The head of the 2 ← 0 band of ¹¹B³⁵Cl⁺

For the ²Σ⁺ state of ¹¹B³⁵Cl⁺, with electron spin ignored, let ρ = r/(1.604 Å) > 0 be the scaled bond length and z = 1 − 1/ρ. At rotational quantum number J, in cm⁻¹,

H_J = 0.7825(−d²/dρ² + J(J + 1)/ρ²) + V, V = 418700z² − 363000z³ − 740000z⁴ − 1055000z⁵ + 11000000z⁶.

The constant B = 0.7825 belongs to the reduced mass 8.3732 u. V was fitted to CCSD(T)/def2-TZVPP energies from 1.39 to 1.94 Å (rms error 7 cm⁻¹ about its unrounded minimum) and made to keep a single well outside that range; the rounded numbers define H_J.

Its eigenvalues are E(v, J), v = 0, 1, …. The R branch has lines R(J) = E(2, J + 1) − E(0, J). Find a J at which they stop rising and turn back, and prove it. All claims are about this model, not about experiment.

Bounds, including derived ones, are rounded outwards (lower ones down, upper ones up). Widths come from the rounded bounds, not all of which are printed.

An uncertified grid solution has rotational constants B₀ = 0.77948 and B₂ = 0.76712. With m = J + 1 the lines are then near 2244.59 + 1.5466m − 0.01236m², highest at J ≈ 61.6. The centrifugal term −4Dm³, with D = 0.7825²/418700 = 1.46×10⁻⁶, moves this to 59.0, and the grid's own lines peak at J = 58. A proof needs opposite signs for

R(58) − R(57) = E(2, 59) − E(2, 58) − E(0, 58) + E(0, 57),
R(59) − R(58) = E(2, 60) − E(2, 59) − E(0, 59) + E(0, 58).

Upper bounds alone decide neither. Sharp lower bounds up to v = 2 need a rough one on v = 3. Sturm's theorem gives V ≥ 303000z² on z < 1. This Kratzer potential has the exact levels 303000·(1 − g/n²), with g = 303000/0.7825 = 387220.447 and n = v + ½ + √(g + (J + ½)²). Hence E(3, 57) ≥ 5902 (n = 628.421353), E(3, 58) ≥ 5990 (n = 628.514158), E(3, 59) ≥ 6079 (n = 628.608548) and E(3, 60) ≥ 6170 (n = 628.704524).

At J = 59, the 3 functions ρ^(719.8 + k) exp(−710ρ), k = 0, 1, 2, have Ritz values θ = 3311.30, 4419.53, 5512.67, rounded up. The residuals (H − θᵢ)φᵢ of the Ritz vectors have the Gram matrix

G ≈ [290.8, −34.10, 37.43; −34.10, 1200, −88.13; 37.43, −88.13, 2942].

The distances to 6079 are d = 2768, 1659, 566.3. Lehmann's lower bounds are the eigenvalues of the matrix form of Temple's formula,

θᵢδᵢⱼ − Gᵢⱼ/√(dᵢdⱼ) ≈ [3311.19, 0.02, −0.03; 0.02, 4418.80, 0.09; −0.03, 0.09, 5507.47],

namely E(0, 59) ≥ 3311.19, E(1, 59) ≥ 4418.80 and E(2, 59) ≥ 5507.47.

The table's first two rows take their upper bounds from ρ^719.8 to ρ^721.8, times exp(−710ρ), and each later row adds one power at either end. Widths of enclosures are relative to 2B = 1.565, the spacing of lines near the band's origin. Bounds that are not printed are kept to 6 decimals. Lehmann's times leave out optimizing the Kratzer potential and the exponents.

lower bounds | width of E(0, 59) | width of E(2, 59) | R(58) − R(57) | R(59) − R(58) | time
Kratzer | 5520% | 24300% | [−467, 467] | [−467, 467] | 300 ms
Lehmann, 3 functions | 7.0% | 332% | [−6, 6] | [−6, 6] | 20 ms
Lehmann, 5 functions | 0.0024% | 328% | [−6, 6] | [−6, 6] | 30 ms
Lehmann, 7 functions | 6.4×10⁻⁵% | 0.41% | [0.011, 0.025] | [−0.017, −0.003] | 30 ms
Lehmann, 9 functions | 6.4×10⁻⁵% | 0.044% | [0.0174, 0.0188] | [−0.0106, −0.0091] | 30 ms
Lehmann, 11 functions | 6.4×10⁻⁵% | 0.00032% | [0.018163, 0.018174] | [−0.009840, −0.009828] | 40 ms

Both signs are first decided with 7 functions. The last row gives

J | E(0, J) | E(2, J + 1) | R(J)
57 | [3131.167866, 3131.167867] | [5422.439768, 5422.439772] | [2291.271901, 2291.271906]
58 | [3220.441440, 3220.441441] | [5511.731510, 5511.731515] | [2291.290069, 2291.290075]
59 | [3311.213691, 3311.213692] | [5602.493927, 5602.493932] | [2291.280235, 2291.280241]

So the R branch of ¹¹B³⁵Cl⁺ turns back at J = 58, about 46.7 cm⁻¹ above the band's origin. The rigid estimate 61.6 is 4 lines too late, and the corrected one, 59.0, is 1 line too late.

Gaps and ratios use the printed bounds unless stated. Intermediate decimals and uncertified values are each rounded from full precision, but the formula for the lines and both estimates of J use the printed constants.